Ground-state energy of a 6:2:1 mixture of vortices with Z = 2, 3 and 8 in 2 dimensions

Classical vortices of the species P, Q and R, with charges Z = 2, 3 and 8, fill a plane in the proportions 6:2:1. The pair energy is −Z_i Z_j ln r. A rigid background of charge density −1 neutralizes them, so a formula unit takes the area 26. Bound E₀, the infimum of the energy per formula unit P₆Q₂R over all periodic arrangements, with any cell.

Bounds are rounded outwards (lower ones down, upper ones up). Gaps and other differences come from the printed bounds.

Spread each charge over a disc of radius a. That can only lower the repulsions, and the smeared system's field energy is nonnegative. Undoing the self-energy and the change in the background's attraction leaves (Z²/2)(ln a − 1/4) − πZa²/4 per particle (Onsager, Lieb and Narnhofer). With one radius for all, the best area is ΣZ²/ΣZ = 106/26, so a = 1.139 and E₀ ≥ −32.85 (bounds use the unrounded a). It's better to let each cover just the background that it neutralizes, which gives Z²(½ ln a − 3/8):
species | a | bound per particle | number
P | 0.79788 | −1.95159 | 6
Q | 0.97721 | −3.47877 | 2
R | 1.5958 | −9.04462 | 1
The sum is E₀ ≥ −27.7117.

Neutral crystals can coexist as thick slabs, and their energies add. The table gives Ewald energies per particle. It has the pure crystals and the best compounds tried (overall or for this composition), whose free parameters are tuned within a range.
formula | structure type | if unmixed | change | value, at most
P | triangular | – | – | −1.949087
Q | triangular | – | – | −3.473150
R | triangular | – | – | −9.004693
PR | checkerboard | −5.476890 | −0.0028 | −5.479675
PR₂ | double rows (b/a = 3.73) | −6.652824 | 0.0018 | −6.651005
PR₂ | snub square | −6.652824 | 0.012 | −6.640562
P₂R | double rows (b/a = 2.6) | −4.300956 | −0.0013 | −4.302235
The lowest combination with the right composition is 5 P + 2 Q + PR, with E ≤ −27.6510. Here PR is p4mm with a = 3.162, P at (0, 0), R at (1/2, 1/2). This state is 0.0607 above the better smearing bound. Overlaps account (from unrounded values) for 2.6% (P–P), 10.2% (P–R), 2.3% (Q–Q) and under 0.1% (R–R), and field energy for the rest.

More generally, replace each pair energy by a smooth h_ij(r) that is no larger. If the matrix of Fourier transforms ĥ_ij(k) is positive semidefinite, the sum of h over all pairs and self-pairs is a sum of squares over k, so keeping k = 0 alone gives E₀ ≥ [Σ n_i n_j ∫(h_ij − v_ij)/26 − Σ n_i h_ii(0)]/2, where n = 6, 2, 1 and v_ij is the true pair energy. A semidefinite program takes h_ij as a Gaussian-smoothed pair energy plus a polynomial in r² times a Gaussian, and interval arithmetic verifies it. Its dual is the relaxed optimum, a set of neighbour shells (uncertified, and counted only above 0.02 neighbours) that no crystal need have. The uniform discs aren't among these functions, which is why a low degree can do worse. The table has the nearest shell of the pairs with R. Gaps are relative to ΣZ² = 106, the coupling of a formula unit.
method | R around P | R around Q | R around R | lower bound | gap | seconds (per Gaussian width)
one radius | – | – | – | −32.85 | 4.9% | –
own radii | – | – | – | −27.7117 | 0.057% | –
degree 3 | 18.3 at 3.39 | 240 at 3.70 | – | −28.179 | 0.50% | 0.5
degree 7 | 1.46 at 2.32 | 0.52 at 2.50 | – | −27.6934 | 0.040% | 1.2
degree 15 | 1.22 at 2.30 | 0.96 at 2.48 | 1.82 at 4.42 | −27.6725 | 0.020% | 1.8
degree 25 | 1.24 at 2.30 | 0.89 at 2.48 | 1.16 at 4.39 | −27.6720 | 0.020% | 4.0
So −27.6720 ≤ E₀ ≤ −27.6510. For comparison, P has 6 P around P at 1.52; Q has 6 Q around Q at 1.86; PR has 4 P around P at 3.16, 4 R around P at 2.24 and 4 R around R at 3.16.

Do the species mix? For one species with Z = 1 at density 1, the same method proves an energy ε of at least −0.6605588 per particle. By scaling, a fully separated state, whatever its crystals, has E ≥ Σ n Z²(ε + ¼ ln Z) ≥ −27.6456, and the pure crystals above give E ≤ −27.6455. The combination above is lower, so mixing saves between 0.0054 and 0.0265 per formula unit.